Lehmann's bounds on two ¹A₁ levels of Li₂⁴⁺ beside a charge −1 (isosceles triangle with apex angle 90°, R = 1.25 bohr)

Two electrons move in the continuum around fixed point charges: Li(1) and Li(2) are each a distance R from X, at an angle of 90°, where R = 1.25. In atomic units Ĥ = h₁ + h₂ + 1/r₁₂, with h = −∇²/2 − 3/r_Li(1) + 1/r_X − 3/r_Li(2). Energies omit the Coulomb energy among the centres, −2·3/1.25 + 9/1.7678 ≈ 0.291. The point group is C2v, with Li(1) at (0, 0.88, −0.13), X at (0, 0, 0.76) and Li(2) at (0, −0.88, −0.13). In the sector ¹A₁ (totally symmetric), the levels are E₀ ≤ E₁ ≤ …, with each multiplet counted once. Enclose the lowest few together.

Energy bounds are rounded outwards (lower ones and ρ down, upper ones up), and certified gaps are rounded up. The height above E₀ and its percentage come from the printed bounds.

The states of h below −0.63 are counted by the eigenvalues above 1 of its Birman–Schwinger kernel. Expanding that in 1950 Sturmians, with a bound on the rest, shows that eigenvalue number 30 is at most 0.98, so there are only 29: 12×a₁ + 7×b₂ + 7×b₁ + 3×a₂. Gaussian orbitals |i⟩ approximate those, and 3×a₁ + 3×b₂ + a₂ + b₁ more allow for correlation. Bounds on their residuals prove h ≥ Σ eᵢ|i⟩⟨i| − 0.63(1 − P), where P projects on all 37. These are the main ones used below, with their radius about the centre of |charge|, their mean inverse distance from each kind of centre (which shows where they sit) and their e:

orbital | √⟨r²⟩ | ⟨1/r_Li(1)⟩ | ⟨1/r_X⟩ | e
1a₁ | 1.02 | 1.74 | 0.81 | −5.551
1b₂ | 1.07 | 1.84 | 0.78 | −5.262
2a₁ | 1.60 | 0.80 | 0.56 | −2.216
3a₁ | 2.0 | 0.71 | 0.64 | −1.865
4a₁ | 2.0 | 0.64 | 0.70 | −1.766
2b₂ | 2.5 | 0.60 | 0.42 | −1.662
3b₂ | 2.2 | 0.59 | 0.55 | −1.478

Without repulsion a configuration has its bare energy, the sum of its e. A state with an electron outside P is only known to lie above −5.551 − 0.63 = −6.181, a ceiling on every bound from these orbitals. Bazley's projection restores part of the repulsion: by Cauchy–Schwarz, 1/r₁₂ is at least the operator that is (Q r₁₂ Q)⁻¹ on a set Q of configurations and 0 elsewhere, so that replacement lowers every level.

Alone in Q, a configuration is lifted by 1/⟨r₁₂⟩, which is less than its true ⟨1/r₁₂⟩, while the others stay at their bare energies. The lowest few are:

sector | configuration | bare | ⟨r₁₂⟩ | bare + 1/⟨r₁₂⟩ | ⟨1/r₁₂⟩
¹A₁ | (1a₁)² | −5.551 − 5.551 = −11.102 | 1.262 | −10.31 | 1.21
¹A₁ | (1b₂)² | −5.262 − 5.262 = −10.524 | 1.312 | −9.76 | 1.26
¹A₁ | 1a₁ 2a₁ | −5.551 − 2.216 = −7.767 | 1.648 | −7.16 | 0.819
¹A₁ | 1a₁ 3a₁ | −5.551 − 1.865 = −7.416 | 1.930 | −6.90 | 0.755
¹A₁ | 1a₁ 4a₁ | −5.551 − 1.766 = −7.317 | 2.119 | −6.85 | 0.625
¹A₁ | 1b₂ 2b₂ | −5.262 − 1.662 = −6.924 | 2.416 | −6.51 | 0.584
¹A₁ | 1b₂ 3b₂ | −5.262 − 1.478 = −6.740 | 2.211 | −6.29 | 0.611

That projection supplies a ρ ≤ Eₙ. Take the lowest n Ritz functions ψ of K correlated Gaussians, with upper bounds λ and residuals r = (Ĥ − λ)ψ. If their matrix of (Ĥ − x)(Ĥ − ρ) has k negative eigenvalues, then at least k levels lie between x and ρ, so Eₙ₋ₖ > x. That is Lehmann's bound. Even with half its kinetic energy, h is certified to stay above −11.5. So with T the electrons' kinetic energy and any s > 0, Ĥ + c ≥ (T + s)/2 for c = 23 + s/2. Dividing the product by Ĥ + c gives a weighted bound, in which (ρ + c)μ takes the place of ‖r‖² when x is near λ, for a certified μ ≥ 2⟨r|(T + s)⁻¹|r⟩. For comparison, "one by one" estimates the gap from applying that to single functions from the top down, each taking as its ρ the better of the result for the level above and Bazley's bound on it.

¹A₁ has 15·16/2 (a₁⊗a₁) + 10·11/2 (b₂⊗b₂) + 8·9/2 (b₁⊗b₁) + 4·5/2 (a₂⊗a₂) = 221 configurations. With Q made from the lowest orbitals:

orbitals | size of Q | E₀ ≥ | E₁ ≥ | E₂ ≥
1 | 1 | −10.524 | −10.310 | −7.767
2 | 2 | −10.352 | −9.357 | −7.767
3 | 4 | −10.351 | −9.341 | −7.416
4 | 5 | −10.351 | −9.340 | −7.416
6 | 12 | −10.339 | −9.322 | −7.146
9 | 18 | −10.339 | −9.304 | −7.138
13 | 34 | −10.338 | −9.300 | −7.124
29 | 140 | −10.335 | −9.287 | −7.118
33 | 179 | −10.324 | −9.236 | −7.116
37 | 221 | −10.318 | −9.153 | −7.091

Take n = 2, ρ = −7.091, s = 5 and c = 25.5. In brackets is each Ritz value's gap to its weighted lower bound, with both rounded outwards:

K | λ₀ | λ₁ | seconds
8 | −10.229 (0.818) | −8.964 (0.771) | 0.3
16 | −10.293 (0.088) | −8.992 (0.292) | 0.7
32 | −10.299 (0.018) | −9.005 (0.044) | 2.0
64 | −10.3008 (0.0026) | −9.0073 (0.0048) | 6.2
128 | −10.30097 (0.00026) | −9.00752 (0.00061) | 16
256 | −10.300989 (0.000036) | −9.007549 (0.000090) | 66

At K = 256, the certified gaps compare with the estimates from the matrix's diagonal alone:

level | ‖r‖²/(ρ − λ) | unweighted gap | μ(ρ + c)/(ρ − λ) | weighted gap | one by one
E₀ | 0.526/3.209989 ≈ 0.16 | 0.17 | 6.11×10⁻⁶·18.409/3.209989 ≈ 3.5×10⁻⁵ | 0.000036 | 7.8×10⁻⁵
E₁ | 0.444/1.916549 ≈ 0.23 | 0.24 | 9.25×10⁻⁶·18.409/1.916549 ≈ 8.9×10⁻⁵ | 0.000090 | 8.9×10⁻⁵

level | leading configurations (uncertified) | best enclosure | height above E₀
E₀ | (1a₁)² 72%, (1b₂)² 27% | [−10.301025, −10.300989] | —
E₁ | (1b₂)² 70%, (1a₁)² 26% | [−9.007639, −9.007549] | [1.293350, 1.293476] (±0.0049%)